Rotating before bounding: a multi-spin Ising model in a transverse field on a strip of three triangles

Each site has a spin ½ with Pauli matrices X, Y, Z, and a string is a product of these. Enclose the lowest eigenvalue E₀ of
  (a) H = −4Z₁Z₂Z₃ − 4Z₂Z₃Z₄ − 4Z₃Z₄Z₅ − 5X₁ − 5X₂ − 5X₃ − 5X₄ − 5X₅
  (b) H = −Z₁Z₂Z₃ − 3Z₂Z₃Z₄ − Z₃Z₄Z₅ − 2X₁ − 2X₂ − 4X₃ − 4X₄ − 2X₅

Bounds, including intermediate ones, are rounded outwards (lower ones down, upper ones up). Percentages come from the rounded numbers as printed.

(a) A sum Σ aP of mutually anticommuting strings squares to Σ a², so it is at least −√(Σ a²). Splitting the terms into such groups,
  −5X₃ − 4Z₁Z₂Z₃ ≥ −√(25 + 16) = −√41
  −5X₄ − 4Z₂Z₃Z₄ ≥ −√(25 + 16) = −√41
  −5X₅ − 4Z₃Z₄Z₅ ≥ −√(25 + 16) = −√41
  −5X₁ − 5X₂ ≥ −10 (term by term)
and E₀ ≥ −10 − 3√41 ≥ −29.2094.

A unitary U = exp(iθG/2) keeps the spectrum but changes this bound, so G and θ can be chosen to improve it. A string P that anticommutes with G becomes U†PU = cP + i·sPG, where c = cos θ and s = sin θ. G = Z₁Y₂Z₃ with c = 0.6, s = 0.8 sends
  −4Z₁Z₂Z₃ → −2.4Z₁Z₂Z₃ − 3.2X₂, −4Z₂Z₃Z₄ → −2.4Z₂Z₃Z₄ − 3.2Z₁X₂Z₄, −5X₁ → −3X₁ − 4Y₁Y₂Z₃, −5X₂ → −3X₂ + 4Z₁Z₂Z₃, −5X₃ → −3X₃ − 4Z₁Y₂Y₃
and gives H′ = 1.6Z₁Z₂Z₃ − 6.2X₂ − 2.4Z₂Z₃Z₄ − 3.2Z₁X₂Z₄ − 4Z₃Z₄Z₅ − 3X₁ − 4Y₁Y₂Z₃ − 3X₃ − 4Z₁Y₂Y₃ − 5X₄ − 5X₅.
G = Z₂Y₃Z₄ with c = 0.6, s = 0.8 sends
  1.6Z₁Z₂Z₃ → 0.96Z₁Z₂Z₃ + 1.28Z₁X₃Z₄, −6.2X₂ → −3.72X₂ − 4.96Y₂Y₃Z₄, −2.4Z₂Z₃Z₄ → −1.44Z₂Z₃Z₄ − 1.92X₃, −3.2Z₁X₂Z₄ → −1.92Z₁X₂Z₄ − 2.56Z₁Y₂Y₃, −4Z₃Z₄Z₅ → −2.4Z₃Z₄Z₅ − 3.2Z₂X₃Z₅, −3X₃ → −1.8X₃ + 2.4Z₂Z₃Z₄, −4Z₁Y₂Y₃ → −2.4Z₁Y₂Y₃ + 3.2Z₁X₂Z₄, −5X₄ → −3X₄ − 4Z₂Y₃Y₄
and gives H″ = 0.96Z₁Z₂Z₃ + 1.28Z₁X₃Z₄ − 3.72X₂ − 4.96Y₂Y₃Z₄ + 0.96Z₂Z₃Z₄ − 3.72X₃ + 1.28Z₁X₂Z₄ − 4.96Z₁Y₂Y₃ − 2.4Z₃Z₄Z₅ − 3.2Z₂X₃Z₅ − 3X₁ − 4Y₁Y₂Z₃ − 3X₄ − 4Z₂Y₃Y₄ − 5X₅.

Grouping again,
  −3X₁ + 0.96Z₁Z₂Z₃ + 1.28Z₁X₂Z₄ ≥ −3.4
  −3.72X₂ − 4Y₁Y₂Z₃ − 4.96Y₂Y₃Z₄ ≥ −7.379
  −3.72X₃ − 4.96Z₁Y₂Y₃ − 4Z₂Y₃Y₄ ≥ −7.379
  −3X₄ + 1.28Z₁X₃Z₄ + 0.96Z₂Z₃Z₄ ≥ −3.4
  −5X₅ − 3.2Z₂X₃Z₅ − 2.4Z₃Z₄Z₅ ≥ −6.404
so E₀ ≥ −27.962.

For an upper bound, use the original H and start from the state with X₁ = X₂ = X₃ = X₄ = X₅ = 1. Apply U in turn for
  G = Y₂Z₃Z₄, c₁ = 24/25, s₁ = 7/25
  G = Z₃Z₄Y₅, c₂ = 24/25, s₂ = 7/25
  G = Y₁Z₂Z₃, c₃ = 24/25, s₃ = 7/25
Only products of the fixed strings have nonzero means in the starting state, so ⟨Z₁Z₂Z₃⟩ = s₃ = 7/25, ⟨Z₂Z₃Z₄⟩ = s₁ = 7/25, ⟨Z₃Z₄Z₅⟩ = s₂ = 7/25, ⟨X₁⟩ = c₃ = 24/25, ⟨X₂⟩ = c₁c₃ = 576/625, ⟨X₃⟩ = c₁c₂c₃ = 13824/15625, ⟨X₄⟩ = c₁c₂ = 576/625, ⟨X₅⟩ = c₂ = 24/25. This gives ⟨H⟩ = −4·(7/25) − 4·(7/25) − 4·(7/25) − 5·(24/25) − 5·(576/625) − 5·(13824/15625) − 5·(576/625) − 5·(24/25) ≤ −26.5996.

Hence −27.962 ≤ E₀ ≤ −26.5996, a gap of 5.1% of the trial energy's depth below the spectrum's mean (at 0). Numerically (uncertified) E₀ ≈ −26.6544, so the lower bound has 96% of the slack.

(b) Grouping the terms,
  −4X₃ − Z₁Z₂Z₃ ≥ −√(16 + 1) = −√17
  −4X₄ − 3Z₂Z₃Z₄ ≥ −√(16 + 9) = −5
  −2X₅ − Z₃Z₄Z₅ ≥ −√(4 + 1) = −√5
  −2X₁ − 2X₂ ≥ −4 (term by term)
and E₀ ≥ −9 − √5 − √17 ≥ −15.3592.

G = Z₂Y₃Z₄ with c = 0.6, s = −0.8 sends
  −Z₁Z₂Z₃ → −0.6Z₁Z₂Z₃ + 0.8Z₁X₃Z₄, −3Z₂Z₃Z₄ → −1.8Z₂Z₃Z₄ + 2.4X₃, −Z₃Z₄Z₅ → −0.6Z₃Z₄Z₅ + 0.8Z₂X₃Z₅, −2X₂ → −1.2X₂ + 1.6Y₂Y₃Z₄, −4X₃ → −2.4X₃ − 3.2Z₂Z₃Z₄, −4X₄ → −2.4X₄ + 3.2Z₂Y₃Y₄
and gives H′ = −0.6Z₁Z₂Z₃ + 0.8Z₁X₃Z₄ − 5Z₂Z₃Z₄ − 0.6Z₃Z₄Z₅ + 0.8Z₂X₃Z₅ − 2X₁ − 1.2X₂ + 1.6Y₂Y₃Z₄ − 2.4X₄ + 3.2Z₂Y₃Y₄ − 2X₅.

Grouping again,
  −2X₁ ≥ −2
  −1.2X₂ − 0.6Z₁Z₂Z₃ + 3.2Z₂Y₃Y₄ + 0.8Z₂X₃Z₅ ≥ −3.561
  −2.4X₄ + 0.8Z₁X₃Z₄ − 5Z₂Z₃Z₄ ≥ −5.604
  1.6Y₂Y₃Z₄ ≥ −1.6
  −2X₅ − 0.6Z₃Z₄Z₅ ≥ −2.089
so E₀ ≥ −14.854.

For an upper bound, use the original H and start from the state with X₁ = X₂ = X₃ = X₄ = X₅ = 1. Apply U for
  G = Y₂Z₃Z₄, c₁ = 24/25, s₁ = 7/25
Then ⟨Z₁Z₂Z₃⟩ = ⟨Z₃Z₄Z₅⟩ = 0, ⟨Z₂Z₃Z₄⟩ = s₁ = 7/25, ⟨X₁⟩ = ⟨X₅⟩ = 1, ⟨X₂⟩ = ⟨X₃⟩ = ⟨X₄⟩ = c₁ = 24/25. This gives ⟨H⟩ = −3·(7/25) − 2 − 2·(24/25) − 4·(24/25) − 4·(24/25) − 2 = −14.44.

Hence −14.854 ≤ E₀ ≤ −14.44, a gap of 2.9% of the trial energy's depth below the spectrum's mean (at 0). Numerically E₀ ≈ −14.5672, so the lower bound has 69% of the slack.